Two-sided bounds on the ionization energies of methylhydrazine

Methylhydrazine, CH₆N₂, has the SMILES CNN, whose order numbers its heavy atoms. The conformer taken has these (x, y, z) in Å: C1 (0.04, −0.15, −1.04), N2 (0.06, 0.67, 0.17), N3 (−0.16, −0.23, 1.33), H on C1 (0.96, −0.73, −1.10), H on C1 (0.01, 0.52, −1.91), H on C1 (−0.82, −0.84, −1.08), H on N2 (−0.79, 1.23, 0.16), H on N3 (0.66, −0.85, 1.31), H on N3 (0.03, 0.37, 2.14). Ĥ is the Coulomb Hamiltonian of 8 electrons (18 more are frozen) in 8 orbitals: 10a² 11a² 12a² 13a² of Hartree–Fock (RHF) in cc-pVDZ, and the span of their 4 most occupied MP2 natural virtuals. Its rounded integrals define a finite-basis problem, not the continuum one. Energies are in eV, with totals counted from E(RHF) = −150.212 Eh. The Fock levels are 10a −14.48, 11a −13.91 (40% on H), 12a −13.33 (46% on N3), 13a −9.45 (52% on N2), 14a 15.12 (48% on N2), 15a 18.13 (47% on C1), 16a 24.39 and 17a 27.57. Percentages are uncertified weights of orbitals on atoms (all H together) and, below, of vectors in excitations i → a of the RHF determinant (only the largest are listed).

ψ is the lowest of 1764 ¹A states (in C₁). Bound the vertical ionization energies I₁ ≤ I₂ ≤ …, counted within each symmetry, to ²A states of CH₆N₂⁺ in the same orbitals, with trial spaces of up to n + 1 holes and n particles (1h, 2h1p, …) and sharp floors under higher levels. Bounds are rounded outwards. Widths are taken from the printed bounds; other table entries, intermediate steps and diagnostics use unrounded values.

As exceptions, the intervals for I + ε and comparisons between bounds come from the printed numbers. In the tables, the Ritz value θ₁ is an upper bound, and so is rounded up.

A converged Temple bound fixes ψ's energy at −0.9910. Counted from there, Ritz values θ_j are upper bounds on I_j. Let W be the Gram matrix of their residuals, with W₁₁ = σ₁². Let β_m be level m + 1, rounded down after an untimed diagonalization and proved by a Cholesky factorization, so that I_(m+1) ≥ β_m. If θ_m < β_m, the eigenvalues of the m×m matrix θ_j δ_jk − W_jk/√((β_m − θ_j)(β_m − θ_k)) are lower bounds on I₁ to I_m (Lehmann; Temple for m = 1).

²A has 2352 states, beginning with 95% 13a hole, 93% 12a hole, 97% 11a hole and 96% 10a hole, and β₁ = 12.63, β₂ = 13.83 and β₃ = 14.29. The bare 13a hole has θ = 9.448 + 0.991, and 51% of its variance is from 2h1p terms; its largest part is 11% 12a 13a → 17a. At 3h2p, θ₁ = 8.760, θ₂ = 12.674, W₁₁ = 2.404, W₂₂ = 3.044 and |W₁₂| = 0.4979. Temple gives I₁ ≥ 8.760 − 2.404/(12.63 − 8.760) ≈ 8.13. For m = 2 the diagonal is 8.760 − 2.404/5.070 = 8.29 and 12.674 − 3.044/1.156 = 10.04, and the coupling 0.4979/√(5.070×1.156) = 0.206, so I₁ ≥ 8.26 and I₂ ≥ 10.06.
space | size | ms | θ₁ | σ₁ | I₁ ≥ (m = 1) | I₁ ≥ (m = 2) | I₁ ≥ (m = 3) | I₂ without β₁ | I₃ without β₂
1h | 4 | 15 | 10.44 | 8.06 | −19.19 | – | – | ≤ 14.33 | ≤ 14.90
2h1p | 68 | 20 | 9.25 | 5.20 | 1.26 | −56.95 | – | [3.36, 13.33] | ≤ 14.69
3h2p | 412 | 35 | 8.77 | 1.55 | 8.13 | 8.26 | 8.30 | [10.63, 12.68] | [10.82, 13.85]
4h3p | 1176 | 260 | 8.734 | 0.539 | 8.659 | 8.676 | 8.681 | [12.26, 12.64] | [12.36, 13.84]
5h4p | 1940 | 1500 | 8.7311 | 0.111 | 8.7278 | 8.7286 | 8.7288 | [12.620, 12.635] | [13.814, 13.832]
6h5p | 2284 | 2600 | 8.7310 | 0.0216 | 8.7308 | 8.7308 | 8.7308 | [12.6341, 12.6345] | [13.8278, 13.8318]
At 5h4p, m = 3 is 1.4 times as tight as Temple. At 2h1p, m = 2 is 8.3 times looser than Temple.

The best bounds, including those from β, compare with Koopmans' theorem (ε is the Fock level, as rounded) as follows, for the distinct tabulated levels enclosed to within 2 eV:
state | largest part | I | width/I | Koopmans' −ε | I + ε
1 ²A | 95% 13a hole | [8.7308, 8.7310] | 0.0023% | 9.45 | [−0.7192, −0.7190]
2 ²A | 93% 12a hole | [12.6341, 12.6345] | 0.0032% | 13.33 | [−0.6959, −0.6955]
3 ²A | 97% 11a hole | [13.83, 13.8318] | 0.013% | 13.91 | [−0.0800, −0.0782]